A Delsarte–Yudin test of the 2-element subsets of 6 objects as a ground state of exp(−2r²) on S⁴

N = 15 classical particles lie on the unit sphere in ℝ⁵, and r is the chord between two. The energy E sums exp(−2r²) over all 105 pairs, and E₀ is its minimum. The candidate is the vectors in ℝ⁶ with 2 entries 4 and 4 entries −2, normalized, in the hyperplane of zero sum.

Bounds are rounded outwards (lower ones down, upper ones up). Unlike other decimals, differences from a bound (also as percentages) use its printed value.

Each has squared length 48. Moving j of the positive entries, in C(2, j) C(4, j) ways, lowers the dot product by 36j, so the inner product of the unit vectors is 1 − (3/4)j.

With t = x·y = 1 − r²/2, a pair has f(t) = exp(4t − 4). The zonal polynomials of S⁴ are P₁ = t, P₂ = (5t² − 1)/4, P₃ = (7t³ − 3t)/4, P₄ = (21t⁴ − 14t² + 1)/8, … Decimals are calculated from unrounded values, and then rounded.
t | partners n | f | P₂ | P₃ | P₄
−1/2 | 6 | 0.0024788 | 1/16 | 5/32 | −19/128
1/4 | 8 | 0.049787 | −11/64 | −41/256 | 53/2048
So E/N = ½ Σ n f = 0.20658. The candidate's structure factors S_k = 1 + Σ n P_k are S₁ = 0, S₂ = 0, S₃ = 21/32, S₄ = 81/256, so it's a 2-design. Any configuration's S_k are sums of squares, and for h = Σ c_k P_k,
2E/N = 15c₀ − h(1) + Σ n (f − h) + Σ_(k≥1) c_k S_k.
A bound needs h ≤ f and c₁, c₂, … ≥ 0.

Interpolating f at its own −1/2, −1/2, 1/4, 1/4 gives Newton coefficients 0.0024788, 0.009915, 0.070884, 0.14739, and h = 0.052231 + 0.14397 P₁ + 0.14514 P₂ + 0.084224 P₃. It proves E₀/N ≥ 0.1789, and misses the candidate by (c₃S₃)/2 ≈ 0.028.

In an ideal 3-design, the 14 partners would have Σt = −1, Σt² = 2, Σt³ = −1. Gauss quadrature puts them at the roots of 9t² + 4t − 1, that is at −0.6228, 0.1784, with weights 4.37, 9.63. Let h touch f nearby. The divided differences of f at −3/5, −3/5, 1/5, 1/5 are
order 0: 0.0016616, 0.0016616, 0.040762, 0.040762
order 1: 0.0066462, 0.048876, 0.16305
order 2: 0.052787, 0.14272
order 3: 0.11241
Newton's products expand as
t + 3/5 = 3/5 + P₁
(t + 3/5)² = 14/25 + (6/5) P₁ + (4/5) P₂
(t + 3/5)²(t − 1/5) = 16/125 + (96/175) P₁ + (4/5) P₂ + (4/7) P₃
So h = 0.049599 + 0.13166 P₁ + 0.13216 P₂ + 0.064235 P₃. The slack f − h = (t + 3/5)²(t − 1/5)² f⁽⁴⁾(ξ)/24 is nonnegative, like every derivative of f. Hence E₀/N ≥ (15c₀ − h(1))/2 ≈ (15 × 0.049599 − 0.37765)/2, and
0.1831 ≤ E₀/N ≤ 0.2066.

These bounds differ by 0.0235, which is 11% of the upper bound. Of the slack, 5.3% comes from t = −1/2, 4.7% from t = 1/4 and 90.0% from S₃. The candidate is not a ground state: numerical descent reaches a verified E/N ≤ 0.1892, which is below the candidate's E/N by 0.0174, or 74% of the gap. So 0.1831 ≤ E₀/N ≤ 0.1892.

Lower degrees give 0.09 (degree 1, contacts at −0.071) and 0.150 (degree 2, contacts at −1, 0.077).